A characteristic polynomial for a lattice exciton on a square

The bonds ⟨ij⟩ are 1–2, 1–4, 2–3, 3–4. An electron hops with amplitude −t and a hole with −t′. They have energy U on the same site and V on bonded sites. Enclose the lowest eigenvalue E₀ for
  (a) t = 1; t′ = 2; U = −2; V = −1
  (b) t = 3; t′ = 3; U = −8; V = 0
  (c) t = 3; t′ = 1; U = −12; V = 0
  (d) t = 3; t′ = 1; U = −6; V = −1

Bounds are rounded outwards (lower ones down, upper ones up). Percentages come from the rounded numbers as printed.

(a) Let ψ depend on the particles' sites, in the order named. No off-diagonal element is positive, so by Perron–Frobenius some ground state is nonnegative and has every symmetry. Up to the site permutations (1 2 3 4) and (1 3), the amplitudes (with their weights) are ψ₁ on [1,1] (4), ψ₂ on [1,2] (8), ψ₃ on [1,3] (4). The weight w counts the configurations that share an amplitude. H is symmetric for the squared norm Σ wψ², and ⟨H⟩ = Σ wψ(Hψ)/Σ wψ². On the amplitudes, H acts as
  (Hψ)₁ = −2ψ₁ − 6ψ₂
  (Hψ)₂ = −3ψ₁ − ψ₂ − 3ψ₃
  (Hψ)₃ = −6ψ₂
The sums of the principal minors, size by size, are −2 − 1 = −3; −16 − 18 = −34; 36. So q(x) = det(x − H) = x³ + 3x² − 34x − 36 = (x + 1)(x² + 2x − 36). The lowest root is E₀ = −1 − √37 ≈ −7.0828.

(b) Now
  (Hψ)₁ = −8ψ₁ − 12ψ₂
  (Hψ)₂ = −6ψ₁ − 6ψ₃
  (Hψ)₃ = −12ψ₂
The minors add to −8; −72 − 72 = −144; 576. So q(x) = x³ + 8x² − 144x − 576.

Expand about a whole number just below the spectrum: q(−16 + u) = u³ − 40u² + 368u − 320. The roots u are real because H is Hermitian, and positive because the signs alternate. With cₖ the coefficient of uᵏ, Σ 1/u = −c₁/c₀ and Σ 1/u² = (c₁² − 2c₀c₂)/c₀², and each sum exceeds the term of the lowest root. Σ 1/u = 23/20 gives E₀ ≥ −15.1305 (Newton's step), and Σ 1/u² = (368² − 2·320·40)/320² gives E₀ ≥ −16 + 320/√109824 ≥ −15.0344. The quotient of the sums is a weighted mean of the roots, so E₀ ≤ −16 + 368·320/109824 ≤ −14.9277. The trial state ψ = (7, 4, 3) has Hψ = (−104, −60, −48) and ⟨H⟩ = (−2912 − 1920 − 576)/(196 + 128 + 36) = −676/45 ≤ −15.0222.

Hence −15.0344 ≤ E₀ ≤ −15.0222, a gap of 0.17% of the trial energy's depth below the best unsymmetrized configuration (at −8). Numerically (uncertified) E₀ ≈ −15.0308, so the upper bound has 70% of the slack.

(c) Now
  (Hψ)₁ = −12ψ₁ − 8ψ₂
  (Hψ)₂ = −4ψ₁ − 4ψ₃
  (Hψ)₃ = −8ψ₂
The minors add to −12; −32 − 32 = −64; 384. So q(x) = x³ + 12x² − 64x − 384 = (x + 4)(x² + 8x − 96). The lowest root is E₀ = −4 − 4√7 ≈ −14.5830.

(d) Now
  (Hψ)₁ = −6ψ₁ − 8ψ₂
  (Hψ)₂ = −4ψ₁ − ψ₂ − 4ψ₃
  (Hψ)₃ = −8ψ₂
The minors add to −6 − 1 = −7; −26 − 32 = −58; 192. So q(x) = x³ + 7x² − 58x − 192.

Now q(−11 + u) = u³ − 26u² + 151u − 38. The roots u are real because H is Hermitian, and positive because the signs alternate. With cₖ the coefficient of uᵏ, Σ 1/u = −c₁/c₀ and Σ 1/u² = (c₁² − 2c₀c₂)/c₀², and each sum exceeds the term of the lowest root. Σ 1/u = 151/38 gives E₀ ≥ −10.7484, and Σ 1/u² = (151² − 2·38·26)/38² gives E₀ ≥ −11 + 38/√20825 ≥ −10.7367. Their quotient gives E₀ ≤ −11 + 151·38/20825 ≤ −10.7244. The trial state ψ = (7, 4, 3) has Hψ = (−74, −44, −32) and ⟨H⟩ = (−2072 − 1408 − 384)/(196 + 128 + 36) = −161/15 ≤ −10.7333.

Hence −10.7367 ≤ E₀ ≤ −10.7333, a gap of 0.072% of the trial energy's depth below the best unsymmetrized configuration (at −6). Numerically E₀ ≈ −10.73651, so the upper bound has 94% of the slack.